Choosing moments to bound the energy of a heptagonal bipyramid in the Hubbard model

The nine sites have one orbital each, and the 21 bonds are 1–2–…–8, 1–7, 1–8, 1–9, 2–8, 2–9, 3–8, 3–9, 4–8, 4–9, 5–8, 5–9, 6–8, 6–9 and 7–9. The Hamiltonian is H = −t Σ hᵢⱼ + Σ εᵢnᵢ + U Σ nᵢ↑nᵢ↓, where hᵢⱼ = Σσ (c†ᵢσ cⱼσ + h.c.) hops along a bond. Here t = 1 and U = 12, so energies are in units of t. The site energy εᵢ is 3 on sites 1, 2, 3, 4, 5, 6 and 7, and 0 elsewhere.

E₀ is the lowest energy of this finite lattice model with seven electrons. Which of 10 families of constraints raise a lower bound on it most cheaply?

Bounds are rounded outwards (lower ones down, upper ones up). Unless stated otherwise, gaps and percentages come from the printed numbers.

The one-electron levels are −3.275, 0, 1.753 (twice), 3.445 (twice), 4.275 and 4.802 (twice), so seven free electrons leave an open shell, with three in the two orbitals at 1.753, at a total of −1.29. With the interaction, the best determinant found, with Sᶻ = 3/2, gives E₀ ≤ 8.876, and a Lanczos vector of spin 1/2 over 10,584 determinants gives E₀ ≤ 7.480. Their difference, 1.396, serves as the correlation energy.

A ground state chosen with total Sᶻ = ½ makes the matrix ⟨A†B⟩ positive semidefinite for A, B in any list of operators, and has ⟨A†(Σnᵢ − 7)⟩ = ⟨A†(Sᶻ − ½)⟩ = 0, so the least ⟨H⟩ under these conditions is a lower bound. The first list has 1, cᵢσ, nᵢ, nᵢ↑nᵢ↓, cᵢ↑cᵢ↓, the spins Sᵢ and their adjoints. Averaging over the 28 permutations of the sites that preserve H leaves 59 unknown moments, and the bound is 0.490. No state has the optimal moments found. They make site 8 empty, single and double with probabilities p₀ = 0.000, p₁ = 1.000 and p₂ = 0.000, for which Cauchy–Schwarz limits √(⟨h₁₈⟩² + ⟨h₂₈⟩² + ⟨h₃₈⟩² + ⟨h₄₈⟩² + ⟨h₅₈⟩² + ⟨h₆₈⟩² + ⟨h₇₈⟩²) to √(8p₁)(√p₀ + √p₂) = 0.00, yet they have √(0.532² + 0.532² + 0.532² + 0.532² + 0.532² + 0.532² + 0.532²) = 1.41.

At site 1 the equations of motion are
  [c₁↑, H] = 3c₁↑ − c₂↑ − c₇↑ − c₈↑ − c₉↑ + 12n₁↓c₁↑,
  [n₁↓c₁↑, H] = 15n₁↓c₁↑ − (n₁↓c₂↑ − S⁻₁c₂↓ + c†₂↓c₁↑c₁↓) − (n₁↓c₇↑ − S⁻₁c₇↓ + c†₇↓c₁↑c₁↓) − (n₁↓c₈↑ − S⁻₁c₈↓ + c†₈↓c₁↑c₁↓) − (n₁↓c₉↑ − S⁻₁c₉↓ + c†₉↓c₁↑c₁↓).
They suggest some of these 10 candidates, each taken together with adjoints, spin-rotated images and i ↔ j:
- Hubbard operators: nᵢ↓cᵢ↑ on the 9 sites
- bond hops: c†ᵢσ cⱼσ′ on the 21 bonds
- spin-dressed electrons: Sᶻᵢcⱼ↑ + S⁻ᵢcⱼ↓ on the 21 bonds
- pair-dressed holes: c†ⱼ↓cᵢ↑cᵢ↓ on the 21 bonds
- spin-3/2 operators: S⁺ᵢcⱼ↓ on the 21 bonds
- distant spin dressings: Sᶻᵢcₖ↑ + S⁻ᵢcₖ↓ on the 15 pairs i, k two bonds apart
- distant charge dressings: nᵢcₖ↑ on the 15 pairs i, k two bonds apart
- two-site density matrices: ρ ⪰ 0 on the 21 bonds
- three-site density matrices: ρ ⪰ 0 on the 56 connected triples
- stationarity conditions: ⟨[H, A†B]⟩ = 0, true of any eigenstate, for A and B of the form cᵢ↑ or nᵢ↓cᵢ↑

Each round tries every candidate left. The table gives the share of the remaining gap that it closes, and in brackets the moments that it adds. Of those that close at least 2% and a third of the round's largest share, the best per added moment is kept. A row ends when its family is kept. We stop after six rounds. Figures for sets whose bounds aren't printed use unrounded values.

candidate | round 1 | round 2 | round 3 | round 4 | round 5 | round 6
Hubbard operators | 72% (22)
bond hops | 44% (157) | 0% (151) | 2% (122) | 1% (105) | 1% (93) | 6% (64)
spin-dressed electrons | 0% (129) | 53% (144)
pair-dressed holes | 27% (113) | 1% (135) | 6% (210) | 2% (265) | 9% (329) | 10% (252)
spin-3/2 operators | 0% (206) | 0.5% (222) | 10% (218) | 3% (220) | 3% (270) | 3% (230)
distant spin dressings | 0% (107) | 36% (118) | 46% (205)
distant charge dressings | 6% (95) | 14% (103) | 4% (197) | 5% (226)
two-site density matrices | 28% (10) | 3% (0) | 0.1% (0) | 0% (0) | 0.1% (0) | 0% (0)
three-site density matrices | 52% (502) | 41% (480) | 26% (398) | 7% (370) | 13% (342)
stationarity conditions | 0% (16) | 1% (14) | <0.1% (14) | 0.1% (14) | 0.1% (14) | 1% (4)

round | added | moments | largest block | seconds for the kept set | E₀ ≥ | gap/correlation energy
1 | Hubbard operators | 81 | 14 | 0.04 | 5.525 | 140%
2 | spin-dressed electrons | 225 | 25 | 0.3 | 6.559 | 66%
3 | distant spin dressings | 430 | 40 | 1.1 | 6.979 | 36%
4 | distant charge dressings | 656 | 55 | 3.1 | 7.004 | 34%
5 | three-site density matrices | 998 | 55 | 5.9 | 7.065 | 30%
6 | bond hops | 1062 | 55 | 5.8 | 7.088 | 28%

The spin-dressed electrons work together with the Hubbard operators: they raise the bound by under 0.001 in round 1, but by 1.034 in round 2. Once the Hubbard operators are in, the gain from three-site density matrices falls from 3.644 to 0.798. Leaving one family out of the final set multiplies its gap by 3.8 (Hubbard operators), 2.00 (spin-dressed electrons), 1.53 (distant spin dressings), 1.13 (distant charge dressings), 1.20 (three-site density matrices) and 1.06 (bond hops).

Here are some uncertified moments of the optima found, beside the symmetry-averaged trial state's. Spin correlations are left out where the energy needn't fix them yet.

moment | round 1 | round 2 | round 6 | trial state
⟨n₁⟩ | 0.745 | 0.732 | 0.735 | 0.737
⟨n₈⟩ | 0.894 | 0.938 | 0.929 | 0.921
⟨n₁↑n₁↓⟩ | 0.011 | 0.012 | 0.014 | 0.016
⟨n₈↑n₈↓⟩ | 0.033 | 0.044 | 0.044 | 0.044
⟨h₁₂⟩ | 0.746 | 0.719 | 0.696 | 0.688
⟨h₁₈⟩ | 0.474 | 0.416 | 0.405 | 0.401
⟨S₁·S₂⟩ | – | −0.162 | −0.140 | −0.193
⟨S₁·S₈⟩ | – | −0.131 | −0.099 | −0.048

The mean occupations per one-electron orbital, each rounded on its own, are:

level | round 1 | round 2 | round 6 | trial state
−3.275 | 1.829 | 1.692 | 1.691 | 1.674
0.000 | 0.973 | 1.080 | 1.000 | 1.000
1.753 | 1.414 | 1.467 | 1.475 | 1.529
3.445 | 0.629 | 0.446 | 0.430 | 0.296
4.275 | 0.112 | 0.186 | 0.212 | 0.215
4.802 | 0.000 | 0.108 | 0.144 | 0.230

With the multipliers checked in interval arithmetic, the families kept give 7.088 ≤ E₀ ≤ 7.480. For other values of U, here is the bracket with the first list and Hubbard operators, and the share of it that one more family closes.

U | −8 | −2 | 1 | 2 | 4 | 8 | 16
E₀ ≤ | −19.866 | −5.066 | 0.359 | 1.865 | 4.329 | 6.384 | 8.113
E₀ ≥ | −21.420 | −5.578 | 0.243 | 1.517 | 3.134 | 4.715 | 5.974
bond hops | 11% | 5% | 0% | 0.1% | 0% | 0% | 0%
spin-dressed electrons | 17% | 17% | 35% | 40% | 50% | 55% | 52%
pair-dressed holes | 17% | 14% | 10% | 7% | 4% | 1% | 2%
spin-3/2 operators | 3% | 1% | 2% | 2% | 2% | 0.4% | 1%
distant spin dressings | 7% | 21% | 46% | 47% | 48% | 39% | 38%
distant charge dressings | 19% | 28% | 12% | 14% | 17% | 12% | 17%
two-site density matrices | 14% | 3% | 0% | 0% | 1% | 1% | 4%
three-site density matrices | 49% | 37% | 16% | 21% | 24% | 36% | 46%
stationarity conditions | 2% | 0.1% | 0.3% | 1% | 2% | 0.2% | 3%